Ground-space overlaps and the gap of a 5-state chain with a matrix-product ground state

On an infinite chain with the states |0⟩, |1⟩, |2⟩, |3⟩, |4⟩, Ω has amplitudes ⋯A(s₁)A(s₂)⋯, where
A(0) = [[0,0,1], [−2,0,0], [0,2,0]]
A(1) = [[1,0,0], [0,−3,0], [0,0,−1]]
A(2) = [[1,0,0], [0,1,0], [0,0,2]]
A(3) = [[0,2,0], [0,0,−2], [2,0,0]]
A(4) = [[2,0,0], [0,2,0], [0,0,−2]]
In H = Σhᵢ, each h projects 2 adjacent sites on the kernel of their density matrix in Ω. Bound the bulk gap Δ.

All bounds are rounded outwards (lower ones down, upper ones up). Percentages come from the printed bounds.

The entries of A(s₁)A(s₂) give the 2-site states that occur in Ω:
(1,1): 2|03⟩ + |11⟩ + |12⟩ + 2|14⟩ + |21⟩ + |22⟩ + 2|24⟩ − 4|30⟩ + 2|41⟩ + 2|42⟩ + 4|44⟩
(1,2): 2|00⟩ + 2|13⟩ + 2|23⟩ − 6|31⟩ + 2|32⟩ + 4|34⟩ + 4|43⟩
(1,3): −|01⟩ + 2|02⟩ − 2|04⟩ + |10⟩ + |20⟩ − 4|33⟩ + 2|40⟩
(2,1): −2|01⟩ − 2|02⟩ − 4|04⟩ + 6|10⟩ − 2|20⟩ − 4|33⟩ − 4|40⟩
(2,2): −4|03⟩ + 9|11⟩ − 3|12⟩ − 6|14⟩ − 3|21⟩ + |22⟩ + 2|24⟩ − 4|30⟩ − 6|41⟩ + 2|42⟩ + 4|44⟩
(2,3): −2|00⟩ + 6|13⟩ − 2|23⟩ + 2|31⟩ − 4|32⟩ + 4|34⟩ − 4|43⟩
(3,1): −4|00⟩ − 2|13⟩ + 4|23⟩ + 2|31⟩ + 2|32⟩ + 4|34⟩ − 4|43⟩
(3,2): −6|01⟩ + 2|02⟩ + 4|04⟩ − 2|10⟩ + 4|20⟩ + 4|33⟩ − 4|40⟩
(3,3): −4|03⟩ + |11⟩ − 2|12⟩ + 2|14⟩ − 2|21⟩ + 4|22⟩ − 4|24⟩ + 2|30⟩ + 2|41⟩ − 4|42⟩ + 4|44⟩
They span 9 of 25 dimensions. Products of length 2 span all 3×3 matrices and 3 sites have exactly 9 zero-energy states. So on any longer stretch those differ only by their end indices, and Ω is the infinite chain's only one.

Lower bounds. Let εₘ be the least nonzero level of m consecutive terms with open ends. Terms more than 1 apart commute, so their products are ≥ 0, and ‖h‖ ≤ 1. Squaring the block and adding its translates, as Knabe did, then gives Δ ≥ (mεₘ − 1)/(m − 1), which no length below makes positive. A semidefinite program also finds a γ for which H² − γH splits into positive m-term pieces and positive distant products, so Δ ≥ γ.
m | largest matrix | εₘ ≥ | unknowns in the program | γ | seconds
2 | 47 | 0.1584 | 56 | fails (≈ −0.56) | 0.06
3 | 219 | 0.1866 | 2322 | 0.149 | 6

The transfer map E(X) = ΣA(s)XA(s)ᵀ is [[6,4,1], [4,14,4], [4,4,9]] on X₁₁,X₂₂,X₃₃ and [[2,−4,−2], [−4,1,−4], [4,2,−3]] on X₁₂,X₂₃,X₃₁ (likewise transposed). From (x − 5)(x − 6)(x − 18)(x³ − 7x − 146)² = 0 its top eigenvalue is λ = 18, with left eigenvector L = diag(1, 2, 1) and right R = diag(5, 13, 8). The next in modulus is 6, so the correlation length is 0.910.

Inner products of n-site ground states are entries of Eⁿ, here block by block:
E²: [[56,84,31], [96,228,96], [76,108,101]]; [[12,−16,18], [−28,9,16], [−12,−20,−7]]
E³: [[796,1524,671], [1872,3960,1872], [1292,2220,1417]]; [[160,−28,−14], [−28,153,−28], [28,14,125]]
They fix δ = ‖G_XY G_YZ − G_XYZ‖, where G projects on the zero-energy states of adjacent stretches X, Y, Z. Following Fannes, Nachtergaele and Werner, cover the chain by blocks XY of m terms, s = |X| = |Z| sites apart. Each is at least εₘ(1 − G), and those projectors add up to an operator with gap at least 1 − 2δ. Averaging over the s placements gives Δ ≥ (s/m)εₘ(1 − 2δ):
2+1+2 sites: δ ≤ 0.631, no bound
2+2+2 sites: δ ≤ 0.189, Δ ≥ (2/3)·0.1866·0.622 ≥ 0.0773
Nachtergaele's martingale method instead sorts an excitation by the leftmost site Z at which it leaves the ground space. If YZ has n sites and m terms, X is infinite and δ√n < 1, then Δ ≥ εₘ(1 − δ√n)²/m:
∞+2+1 sites: δ ≤ 0.217, δ√3 ≤ 0.376, Δ ≥ 0.1584·0.624²/2 ≥ 0.0308
∞+3+1 sites: δ ≤ 0.0695, δ√4 ≤ 0.139, Δ ≥ 0.1866·0.861²/3 ≥ 0.0461

One site has density matrix [[100,0,0,0,0], [0,247,−89,0,−130], [0,−89,63,0,30], [0,0,0,136,0], [0,−130,30,0,156]]/702. A single mode Σₓe^(ikx)(Oₓ − ⟨O⟩)Ω is orthogonal to Ω, so Δ is at most its energy f/S, where f and S are the Fourier sums over all x of ⟨O₀†HOₓ⟩ and of the connected Cₓ = ⟨O₀†Oₓ⟩. Cₓ and S come from unrounded values. The 9 best distinct bounds from the |s⟩⟨t|, with k the best multiple of π/2 or π/3 for each O:
O | ⟨O⟩ | C₀, C₁, C₂ | f | k | S | Δ ≤
|0⟩⟨1| | 0 | 19/54, 7/3159, 34/2187 | 0.3022 − 0.03173 cos k | 0 | 0.3965 | 0.683
|0⟩⟨4| | 0 | 2/9, −20/3159, 0.00478 | 0.2251 − 0.03135 cos k | 0 | 0.2226 | 0.871
|1⟩⟨0| | 0 | 50/351, 7/3159, 34/2187 | 0.15754 + 0.0020804 cos k | 0 | 0.18712 | 0.854
|1⟩⟨4| | −5/27 | 137/729, 32/729, 32/2187 | 0.2283 + 0.01119 cos k | 0 | 233/729 | 0.750
|3⟩⟨0| | 0 | 50/351, 2/81, −0.0116 | 0.1251 + 0.03195 cos k | π/2 | 0.1662 | 0.753
|3⟩⟨1| | 0 | 19/54, 4/3159, 0.0158 | 0.2678 − 0.03629 cos k | 0 | 0.4013 | 0.577
|3⟩⟨2| | 0 | 7/78, 55/3159, 0.00468 | 0.08413 + 0.01621 cos k | 0 | 0.1386 | 0.724
|3⟩⟨4| | 0 | 2/9, −32/3159, 0.00415 | 0.1910 − 0.02560 cos k | 0 | 0.2175 | 0.761
|4⟩⟨2| | 5/117 | 0.0879, 0.0181, 92/13689 | 0.10255 + 0.0065830 cos k | 0 | 0.14510 | 0.753
Optimizing a plane wave of one tensor that replaces the A's on 1, 2, 3 sites (36, 180, 900 parameters, 7 s) gives Δ ≤ 0.249, 0.225, 0.223 at k = 0.

So 0.149 ≤ Δ ≤ 0.223, a width of 33% of the upper bound. Overlapping blocks reach 35% of the upper bound, and the martingale method 21%.